Torsional levels of 2-(2-thienyl)pyridine

Let φ be the S–C–C–N dihedral angle of 2-(2-thienyl)pyridine (SMILES c1ccc(-c2cccs2)nc1). In cm⁻¹, on 2π-periodic functions,

H = −F d²/dφ² + V, F = 0.374, V = 897 − 110 cos φ − 876 cos 2φ − 14 cos 3φ + 106 cos 4φ − 3 cos 5φ.

V was fitted to MP2/def2-TZVP energies along a relaxed scan (rms error 20 cm⁻¹), and F to the inverse reduced moment of inertia; the rounded numbers define H. Let E₀ < E₁ < … be the levels whose states are even in φ. Bound the ground level E₀ and the spacings above it, and find what they prove about the shape of 2-(2-thienyl)pyridine. All claims are about this model, not about experiment.

Bounds, including derived ones, the tabulated min U and any figure marked "at least", are rounded outwards (lower ones down, upper ones up). Percentages come from the printed numbers.

Between 0° and 180°, V peaks at 91° (1879.7). The well at 0° has V = 0.000 and V″ = 2119.00, so its harmonic quantum is √(2·0.374·2119.00) = 39.812 and its harmonic ground level 19.906. The well at 180° has V = 254.000 and V″ = 1497.00, so its harmonic quantum is √(2·0.374·1497.00) = 33.463 and its harmonic ground level 270.732.

For any S(φ), Barta's inequality with exp S gives E₀ ≥ min U, where U = V − 0.374(S″ + S′²). A cosine series S makes U a polynomial in cos φ, whose minimum is checked by Sturm's theorem.

S = 53.3 cos φ gives U ≈ 365.754 − 90.066 cos φ − 344.754 cos 2φ − 14.000 cos 3φ + 106.000 cos 4φ − 3.000 cos 5φ, with the minima 19.879 at 5° and 209 at 156°.

S = 60.76 cos φ − 1.84 cos 2φ gives a U with the minima 19.905 at 6° and 20.394 at 139°.

S = 54.314033 cos φ + 5.3092269 cos 2φ − 2.4498633 cos 3φ gives a U with the minima 20.009807 at 4°, 20.009807 at 13° and 250 at 180°.

cosines in S | best min U found | distance to the upper bound 20.009823, relative to the zero-point energy 20.0 | time
1 | 19.87 | 0.70% | 80 ms
2 | 19.90 | 0.55% | 100 ms
3 | 20.009807 | 8.0×10⁻⁵% | 200 ms

Excited levels need another argument. Keep cos mφ for m ≤ M. Within the omitted waves H ≥ 0.374m², and only the first 5 of them couple back, so a finite matrix bounds every level from below. That floor passes E₄ only from m ≈ √(271.0/0.374) = 26.9. The upper ends are Ritz values, and the results after this table use M = 50. Rows that would repeat the one above are left out.

M | E₀ | E₄ | time
10 | [−195, 28] | [72, 574] | 9 ms
20 | [−78, 21] | [197, 342] | 20 ms
30 | [20.009812, 20.009825] | [204, 271] | 30 ms
40 | [20.009822, 20.009823] | [270.965511, 270.965512] | 40 ms

In this table Barta's bound with 3 cosines is passed at M = 30. The lowest harmonic level, 19.906, is too low by at least 0.10.

With E₁ in [100.8013, 100.8014], the spacing E₁ − E₀ is 80.791 to 80.792. The same truncation works in the other sector, where the bounds are subtracted before rounding. Among sin mφ, the lowest level is 40.213 to 40.214 above E₀. E₀ is about 1859.7 below the lowest peak, at 91°.

Which levels belong to the well at 180°? A Ritz vector's residual, over the certified distance to the neighbouring levels, bounds the error in any probability (Davis–Kahan), here by 2×10⁻⁵. The weights from 91° to 180°, with its symmetric images, are:

level | energy | weight
E₀ | [20.009822, 20.009823] | ≤ 0.001
E₁ | [100.8013, 100.8014] | ≤ 0.001
E₂ | [182.8719, 182.8720] | ≤ 0.001
E₃ | [265.9096, 265.9097] | ≤ 0.001
E₄ | [270.965511, 270.965512] | ≥ 0.999

So E₄ is the first of these levels to lie mostly in that range, and it is below the well's rim, 1879.7. That conformer of 2-(2-thienyl)pyridine is 250.95 to 250.96 cm⁻¹ above the ground level. Against the well at 0°, the minima alone would say 254.00, and the harmonic levels 250.83.

Gaps and ratios use the printed bounds unless stated. Intermediate decimals and uncertified values are each rounded from full precision, but the harmonic levels and the differences between wells use the printed ones.